The double occupancy of C1 in phenylacetylene from energy bounds alone

Phenylacetylene, C₈H₆, is the planar ring C(CCH)–CH–CH–CH–CH–CH, numbered 1 to 6 in that order, with C7–C8 on C1. The ring atoms lie on a circle in the yz plane, with z pointing from its centre to C1 and numbers increasing from +z towards +y, and outside bonds are radial. Its bonds, and their symmetric copies, are C1–C2 = 1.41, C2–C3 = 1.40, C3–C4 = 1.40, C1–C7 = 1.43, C7–C8 = 1.21 and C–H = 1.09 Å. Ĥ is the Coulomb Hamiltonian of 8 π electrons (46 more are frozen) in 8 orbitals: π₁² π₂² π₃² π₄² of Hartree–Fock (RHF) in cc-pVDZ, and the 4 virtual π combinations closest to the STO-3G space. Its rounded integrals define a finite-basis problem, not the continuum one. Energies are in mEh, with totals counted from E(RHF) = −306.400 Eh. The Fock levels are π₁ −520 (24% on C1), π₂ −425 (34% on C7), π₃ −343, π₄ −317, π₅ 192, π₆ 232, π₇ 373 (28% on C7) and π₈ 489 (24% on C1). Percentages are uncertified weights of orbitals on atoms and, below, of vectors in excitations i → a of the RHF determinant (only the largest are listed).

ψ is the lowest of 924 ¹A₁ states (in C₂v), and A is the double occupancy of C1, n↑n↓ in its atomic π orbital. Operators are projected on these states. Atomic orbitals are the valence STO-3G functions, projected on the active orbitals and Löwdin-orthogonalized. Enclose ⟨A⟩ in ψ from the concavity of the lowest energy of Ĥ + λA, using a sharp floor under the second level and these trial states, found anew at each λ in fixed orbitals: configuration interaction truncated by excitation rank. Bounds are rounded outwards. Widths are taken from the printed bounds; other table entries, intermediate steps and diagnostics use unrounded values.

As exceptions, the worked example's bounds on ⟨A⟩, its δ, each λ* and ratios quoted in the text come from the printed numbers. The Ritz bound U is rounded up, and Temple's L down.

The RHF value is 0.262. A's spectrum lies between A₋ = 0 and A₊ = 1. With ψ as a trial state, the lowest ¹A₁ level of Ĥ + λ(A − 0.26) obeys E₀(λ) ≤ E₀(0) + λ(⟨A⟩ − 0.26). So ⟨A⟩ is enclosed by a Ritz bound U ≥ E₀(0) and Temple's L = E − σ²/(β − E) ≤ E₀(±λ), where E and σ are a trial state's mean energy and spread. β is the second level (at λ = 0, 22% π₂ → π₅) rounded down, and is proved by an untimed Cholesky factorization after lifting the lowest state. λ is in mEh.

CISDTQ (625 functions) has U = −88.79. At λ = 100, L = −97.416 − 23.786²/(246 + 97.416) ≈ −99.07, so ⟨A⟩ ≥ 0.26 + (−99.07 + 88.79)/100 ≈ 0.157. At λ = −50, L = −86.332 − 20.089²/(255 + 86.332) ≈ −87.52, so ⟨A⟩ ≤ 0.26 + (−88.79 + 87.52)/50 ≈ 0.235.
λ | E | σ | β | L | ⟨A⟩
−200 | −88.69 | 18.9 | 227 | −89.83 | ≤ 0.266
−100 | −85.35 | 19.3 | 248 | −86.47 | ≤ 0.237
−50 | −86.33 | 20.1 | 255 | −87.52 | ≤ 0.235
−20 | −87.65 | 20.7 | 256 | −88.90 | ≤ 0.266
−10 | −88.19 | 20.9 | 256 | −89.47 | ≤ 0.328
0 | −88.80 | 21.2 | 256 | −90.10 | –
20 | −90.15 | 21.7 | 255 | −91.52 | ≥ 0.123
50 | −92.55 | 22.4 | 252 | −94.02 | ≥ 0.155
100 | −97.42 | 23.8 | 246 | −99.07 | ≥ 0.157
200 | −109.88 | 26.5 | 229 | −111.96 | ≥ 0.144
500 | −161.54 | 34.0 | 166 | −165.07 | ≥ 0.107

Summed over excited states, the uncertified curvature −E₀″(0) is χ = 2×0.130²/355 (69% π₄ → π₅) + 2×0.0996²/561 (11% π₁ → π₅) + 2×0.129²/573 (28% π₄ → π₈) + 2×0.113²/720 (37% π₁ → π₈) + … ≈ 0.000517. If the uncertainty δ = U − L(0) = 1.31 and χ stayed constant, ±λ would give a width of 2δ/λ + χλ, which is least, 0.074, at λ* = √(2.62/0.000517) ≈ 71. Of the actual 0.078, rounding aside, about 48% comes from curvature, 44% from the errors of L and the rest from the error of U.

For each trial space, trying round λ in a range set by λ*, the excitation gap and A's spread, and with the width in units of 0.0658, the distance from RHF's 0.2625 to the uncertified true 0.1967:
trial | dimension | ms each | δ | λ* | best λ tried | lower | upper | width
RHF | 1 | <0.1 | 280 | 1000 | 500, −200 | A₋ | A₊ | 15
CISD | 87 | 0.7 | 29 | 330 | 500, −200 | A₋ | 0.41 | 6.2
CISDT | 299 | 6 | 26 | 320 | 500, −200 | 0.03 | 0.38 | 5.3
CISDTQ | 625 | 37 | 1.3 | 71 | 100, −50 | 0.157 | 0.235 | 1.2
CISDTQ5 | 837 | 83 | 0.99 | 62 | ±50 | 0.162 | 0.229 | 1.0
CISDTQ56 | 913 | 100 | 0.0099 | 6.2 | ±5 | 0.1934 | 0.2000 | 0.10

From CISDTQ to CISDTQ56, δ shrinks 130-fold and the width 12-fold. The RHF value, 0.26249, is first excluded by CISDTQ, and CISDTQ56 proves that correlation in this space lowers ⟨A⟩ by 0.0624 to 0.0691.